Hydrogen in a hard sphere with a rhombic field and an electric field

In atomic units and without spin, H = ½p² − 1/r + 9(x² − y²) + 20z in the continuum ball r < 1, with ψ = 0 at its wall. Enclose E, the lowest level with L_z ≡ 0 mod 2 and odd parity in y. Levels are counted within that sector.

Bounds are rounded outwards (lower ones and floors down, upper ones up). Gaps come from the printed numbers.

Split off U = 9(x² − y²) + 20z, which is at least −9 − 20 = −29 in the ball. The rest separates, and local energies bound its first levels:
level | orbital (m) | at least | with U = −29
1 | 3d (2) | 14.96 | −14.04
2 | 4f (2) | 22.89 | −6.11
3 | 5g (2) | 32.03 | 3.03
4 | 5g (4) | 32.03 | 3.03
5 | 4d (2) | 39.31 | 10.31
6 | 6h (2) | 42.37 | 13.37
7 | 6h (4) | 42.37 | 13.37
8 | 5f (2) | 52.39 | 23.39
9 | 7i (2) | 53.91 | 24.91
10 | 7i (4) | 53.91 | 24.91
11 | 7i (6) | 53.91 | 24.91
12 | 8k (2) | 66.62 | 37.62

Try f = r²(1 − r)Y(2, 2), where Y(ℓ, m) are normalized spherical harmonics with Condon–Shortley signs, taken real and going as sin mφ.
  (x² − y²)Y(2, 2) = r²[(2√21/21)Y(4, 4)], and ⟨r²⟩ = 28/55.
  zY(2, 2) = r[(√7/7)Y(3, 2)], and ⟨r⟩ = 7/10.
With ⟨½p²⟩ = 18 and ⟨1/r⟩ = 3/2, E ≤ 18 − 1.5 ≤ 16.50, and the variance is 167.0. Temple's bound E ≥ ⟨H⟩ − variance/(ρ − ⟨H⟩) needs a floor ρ under level 2 but above ⟨H⟩, and −6.11 is too low.

To raise it, replace U by sU − 29(1 − s), so that every level rises with s. A floor ρ for one level then stays valid at larger s. There, each negative root of (H − ρ)v = μ(H − ρ)²v in a basis gives a floor ρ + 1/μ for one of the levels below (Lehmann). With 308 polynomials, and each s chosen beforehand from their Ritz values:
s | floor used | new floors, from level 1 | seconds, given the matrices
0.4 | 37.62 for level 12 | −2.96, 5.29, 14.15, 14.71, 21.73, 24.52, 25.23, 34.90, 35.97, 36.34, 36.91 | 0.04
0.7 | 34.90 for level 8 | 4.72, 13.55, 22.16, 23.25, 30.04, 32.74, 34.00 | 0.04
0.75 | 32.74 for level 6 | 5.95, 14.90, 23.47, 24.66, 31.41 | 0.04
0.95 | 31.41 for level 5 | 10.77, 20.22, 28.63, 30.24 | 0.04
1 | 30.24 for level 4 | 11.95, 21.53, 29.90 | 0.04
With ρ = 21.53 as the floor for level 2, the single function f gives E ≥ 16.500 − 167.0/5.03 ≥ −17. Three orthogonal functions, each normalized, do better:
function | row of H | row of H² | coefficient
r²(1 − r)Y(2, 2) | 16.500, 6.876, 5.394 | 439.22, 818.00, 244.73 | 30
r²(1 − r)(r − 7/10)Y(2, 2) | 6.876, 46.357, 1.952 | 818.00, 3864.69, 238.61 | −7
r³(1 − r)Y(3, 2) | 5.394, 1.952, 26.125 | 244.73, 238.61, 1143.16 | −2
That mixture has ⟨H⟩ ≈ 13745.449/953 ≈ 14.423, ⟨H²⟩ ≈ 222993.93/953 ≈ 233.99 and variance 26.0, so 10.7 ≤ E ≤ 14.5.

Lehmann's lower bound is Temple's for the best mixture. Here it and Ritz's upper bound use polynomials in r, x, y and z that vanish at the wall, and Δ ≈ 9.58 is the distance to level 2.
degree | functions | Lehmann from 21.53 | Ritz | gap/Δ | seconds, given the matrices
3 | 1 | −17 | 17 | 3.5 | 0.005
4 | 3 | 10.8 | 13.2 | 0.25 | 0.004
5 | 7 | 11.65 | 12.18 | 0.055 | 0.004
6 | 13 | 11.894 | 11.984 | 0.0094 | 0.005
7 | 22 | 11.942 | 11.957 | 0.0016 | 0.005
9 | 50 | 11.95269 | 11.95288 | 2.0e-5 | 0.007
11 | 95 | 11.9528592 | 11.9528607 | 1.6e-7 | 0.01
The first floor, −6.11, is below E itself.

The best function has ⟨x² − y²⟩ ≈ −0.0354 (f has 0) and ⟨z⟩ ≈ −0.262 (f has 0), and its largest weights are 0.7285 on Y(2, 2), 0.2365 on Y(3, 2), 0.0250 on Y(4, 2), 0.0070 on Y(4, 4) and 0.0015 on Y(5, 4) (uncertified).

Scaling the applied fields:
factor | steps in s | level 2's floor before | after | lower | upper
0.1 | 1 | 19.99 | 22.88 | 14.9344 | 14.9345
0.3 | 1 | 14.19 | 22.78 | 14.6729 | 14.6730
0.7 | 4 | 2.59 | 22.25 | 13.4261 | 13.4262
1 | 5 | −6.11 | 21.53 | 11.9528 | 11.9529
1.3 | 5 | −14.81 | 17.21 | 10.1125 | 10.1126